A one-dimensional cluster ABC with contact forces

The real line holds one particle A of mass 1, one particle B of mass 5 and one particle C of mass 3. H = Σpᵢ²/2mᵢ + Σgᵢⱼδ(xᵢ − xⱼ) over three pairs (ħ = 1), where g(AB) = −3, g(AC) = 1 and g(BC) = −3. Is ABC stable, and where is the bottom E of its spectrum?

Decimal bounds, including those on the margin of stability, are rounded outwards (lower ones down, upper ones up). Percentages come from the printed bounds.

A pair of reduced mass μ has the cusp exp(−κ|x|), with κ = −μg: κ(AB) = 3 × 5/6 = 5/2, κ(AC) = −1 × 3/4 = −3/4 and κ(BC) = 3 × 15/8 = 45/8. So AB is bound at −½ × 5/2 × 3 = −15/4 and BC is bound at −½ × 45/8 × 3 = −135/16.

Hall–Post: the internal kinetic energy is the sum of the pairs' relative ones with weights (mᵢ + mⱼ)/9, and each weight divides that pair's energy. Dropping the AC repulsion leaves E ≥ −(15/4)/(2/3) − (135/16)/(8/9) = −1935/128 ≥ −15.1172.

Barta: E is at least the least Hψ/ψ of any positive ψ. The product ψ of the three cusps cancels every δ, and decays in each gap at the rate a = Σκ of the pairs spanning it. With vᵢ = −∂ᵢ ln ψ/mᵢ, the three orderings up to reflection have
ordering | a | v | Hψ/ψ = −Σ½mv² | probability
ABC | 7/4, 39/8 | −7/4, −5/8, 13/8 | −49/32 − 125/128 − 507/128 = −207/32 | 65/118
ACB | 7/4, 65/8 | −7/4, −17/8, 13/8 | −49/32 − 867/128 − 845/128 = −477/32 | 39/118
BAC | 65/8, 39/8 | −13/8, 13/4, 13/8 | −845/128 − 169/32 − 507/128 = −507/32 | 7/59
The least value, in BAC, proves E ≥ −507/32 ≥ −15.8438. The probabilities go as 1/Πa, and averaging gives E ≤ −9789/944 ≤ −10.3697.

The v need not be a gradient. Squaring ∂ᵢ + mᵢvᵢ proves E ≥ −max Σ½mv² whenever the separation speeds of two neighbours, before and after their exchange, add up to at least −2g: 6 for AB, −2 for AC and 6 for BC. The optimum rounds to this, with v reversed and negated in mirror images.
ordering | v | Σ½mv²
ABC | −2.48, −0.74, 2.07 | 10.87155
ACB | −1.53, −1.8, 1.39 | 10.8607
BAC | −1.32, 2.94, 1.21 | 10.87395
In ABC, for instance, AB has 1.74 + 4.26 = 6 with BAC and BC has 2.81 + 3.19 = 6 with ACB. Hence E ≥ −10.87395.

For an upper bound, let the rate in a gap depend freely on the two groups that it separates: a = 2 for A–BC, 7.6 for B–AC and 5.4 for C–AB.
ordering | probability | v | Σ½mv² | contacts Σga
ABC | 0.5067 | −2, −0.68, 1.8 | 8.016 | −6 − 16.2 = −22.2
ACB | 0.3600 | −2, −28/15, 1.52 | 13.00 | 2 − 22.8 = −20.8
BAC | 0.1333 | −1.52, 2.2, 1.8 | 13.06 | −22.8 + 5.4 = −17.4
The unrounded entries give E ≤ −10.5728, and sums of 3, 8 and 24 such functions give −10.6222, −10.6734 and −10.6809 (0.61 s).

Against E ≤ −10.6809, relative gaps are 42% for Hall–Post, 48% for Barta and 1.7% for the unrounded v, whose bound is −10.8677 (10 ms). Dropping the AC repulsion lowers that to −12.356. Uncertified, the optimum's multipliers (and the trial state) give probability 0.441 (0.482) to ABC, 0.393 (0.378) to ACB and 0.166 (0.140) to BAC, while ⟨δ⟩ is 2.19 (2.09) for AB, 1.21 (1.37) for AC and 5.46 (5.48) for BC.

Thresholds are −135/16 for A + BC, −15/4 for C + AB and 0 for B + AC. So ABC is stable, by at least 2.2434 and at most 2.4302, against A + BC.